Certifying the spin gap of a C₈H₈ hydrocarbon with one triangle in the Pariser–Parr–Pople model

The molecule is C₈H₈, with the SMILES C=CC=C1C=C1C=C. Its eight carbons, numbered in that order, have one π orbital each, and the eight bonds are 1–2–…–8 and 4–6. The Hamiltonian is H = −Σ tᵢⱼhᵢⱼ + U Σ nᵢ↑nᵢ↓ + Σ Vᵢⱼ(nᵢ − 1)(nⱼ − 1), where hᵢⱼ = Σσ (c†ᵢσ cⱼσ + h.c.) hops along a bond. The hopping tᵢⱼ is 2.2 eV on 2–3, 4–5, 4–6 and 6–7, and 2.6 eV on the other bonds, with U = 11.26 eV. The geometry is idealized as flat, with bonds of 1.4 Å, regular rings, radial bonds from the rings and 120° angles in the chains; 1–2–3–4, 2–3–4–6 and 4–6–7–8 are trans. The last sum has each pair of atoms once. At r Å apart, Vᵢⱼ is Ohno's form U/√(1 + (Ur/14.4)²) rounded to 0.01 eV, which at the shortest distances gives 7.59 eV at 1.40 Å, 5.25 eV at 2.425 Å and 4.81 eV at 2.705 Å.

For eight π electrons in this finite lattice model, E(S) is the lowest energy with total spin S. Which spin lies lowest, and by how much?

Bounds are rounded outwards (lower ones down, upper ones up). Gaps and percentages come from the rounded numbers.

The Hückel levels are −5.577, −3.530, −2.542, −0.625, 1.642, 2.425, 3.836 and 4.370 eV, so eight free electrons close a shell below a gap of 2.267 eV. Atom by atom, the frontier orbitals are (0.54, 0.13, −0.60, −0.25, 0.34, 0.30, −0.06, −0.27) at −0.625 eV and (0.18, −0.11, −0.13, 0.17, 0.45, −0.43, −0.38, 0.61) at 1.642 eV. The odd ring on atoms 4, 5 and 6 puts the graph outside Lieb's theorem. The table has the first four of the five possible spins.

S | multiplets | free electrons | E(S) ≤ (numerical eigenvector)
0 | 1,764 | −24.55 | −17.422
1 | 2,352 | −22.28 | −15.496
2 | 720 | −17.31 | −11.843
3 | 63 | −9.95 | −6.700

The trial states suggest Δ = E(1) − E(0) ≈ 1.926 eV, but a positive lower bound on Δ needs a lower bound on E(1) above −17.422 eV. We minimize ⟨H⟩ over moments for which ⟨A†B⟩ is a positive semidefinite matrix, and verify the dual solution in interval arithmetic. The sector enters as ⟨A†Z⟩ = 0 for Z = Σnᵢ − 8 and the total Sᶻ − S and S⁺, which annihilate a multiplet's top state. Rung 0 draws A and B from 1, cᵢσ, nᵢ, nᵢ↑nᵢ↓, cᵢ↑cᵢ↓ and the spins Sᵢ, and each later rung adds a family, all together with adjoints, spin-rotated images and i ↔ j.

rung | added | moments | seconds | E(0) ≥ | E(1) ≥ | Δ ≥ | Δ ≤
0 | – | 212 and 388 | 0.3 | −23.892 | −21.868 | −4.446 | 8.396
1 | nᵢ↓cᵢ↑ on the 8 atoms | 296 and 556 | 0.5 | −19.794 | −18.201 | −0.779 | 4.298
2 | c†ᵢσ cⱼσ′ and cᵢσ cⱼσ′ on the 8 bonds | 617 and 1416 | 3.4 | −17.811 | −16.044 | 1.378 | 2.315
3 | Sᶻᵢcⱼ↑ + S⁻ᵢcⱼ↓ on the 8 bonds | 878 and 1944 | 6.7 | −17.708 | −15.928 | 1.494 | 2.212
4 | nᵢcⱼ↑ on the 8 bonds | 1288 and 2780 | 17 | −17.588 | −15.800 | 1.622 | 2.092
5 | c†ⱼ↓cᵢ↑cᵢ↓ on the 8 bonds | 1844 and 3892 | 35 | −17.530 | −15.732 | 1.690 | 2.034

Rung 2 is the first to prove Δ > 0, and the last bracket is 18% as wide as the expected gap. For the other spins, rung 1 without the condition on S⁺ gives E(S) ≥ −14.295 eV for all S ≥ 2. So the ground state is a singlet, and these bounds put every other spin at least 1.690 eV higher. Here the sectors are small enough for verified Cholesky factorizations of H − E. With the numerical eigenvectors they give −17.4223 ≤ E(0) ≤ −17.4222 eV and −15.4970 ≤ E(1) ≤ −15.4969 eV, so 1.9252 ≤ Δ ≤ 1.9254 eV. The differences of each rung's two lower bounds, 1.593, 1.767, 1.780, 1.788 and 1.798 eV from rung 1 on, are only estimates. At rung 3, a rotation-invariant mixture with only ⟨S²⟩ ≥ 2 has 878 moments and gives E(1) ≥ −17.227 eV, a loss of 1.299 eV. Keeping Sᶻ = 1 but dropping the condition on S⁺ gives −15.930 eV, a loss of 0.002 eV.

Some uncertified moments at rung 5, beside the trial states', are:

moment | S = 0, optimum | S = 0, trial | S = 1, optimum | S = 1, trial
⟨Sᶻ₁⟩ | 0.000 | 0.000 | 0.174 | 0.157
⟨Sᶻ₂⟩ | 0.000 | 0.000 | −0.020 | −0.053
⟨Sᶻ₃⟩ | 0.000 | 0.000 | 0.203 | 0.242
⟨Sᶻ₄⟩ | 0.000 | 0.000 | 0.003 | −0.052
⟨Sᶻ₅⟩ | 0.000 | 0.000 | 0.215 | 0.254
⟨Sᶻ₆⟩ | 0.000 | 0.000 | 0.198 | 0.239
⟨Sᶻ₇⟩ | 0.000 | 0.000 | −0.004 | −0.029
⟨Sᶻ₈⟩ | 0.000 | 0.000 | 0.231 | 0.242
⟨h₁₂⟩ | 1.742 | 1.766 | 1.503 | 1.619
⟨h₂₃⟩ | 0.711 | 0.674 | 0.969 | 0.896
⟨h₃₄⟩ | 1.595 | 1.629 | 1.111 | 1.103
⟨h₄₅⟩ | 0.661 | 0.606 | 1.158 | 1.258
⟨h₄₆⟩ | 0.535 | 0.528 | 0.670 | 0.688
⟨h₅₆⟩ | 1.599 | 1.648 | 0.705 | 0.511
⟨h₆₇⟩ | 0.687 | 0.636 | 1.096 | 1.118
⟨h₇₈⟩ | 1.744 | 1.778 | 1.359 | 1.393
electrons per orbital at −2.542 | 1.931 | 1.932 | 1.835 | 1.871
electrons per orbital at −0.625 | 1.809 | 1.828 | 1.088 | 1.052
electrons per orbital at 1.642 | 0.118 | 0.088 | 0.839 | 0.905
electrons per orbital at 2.425 | 0.127 | 0.139 | 0.178 | 0.099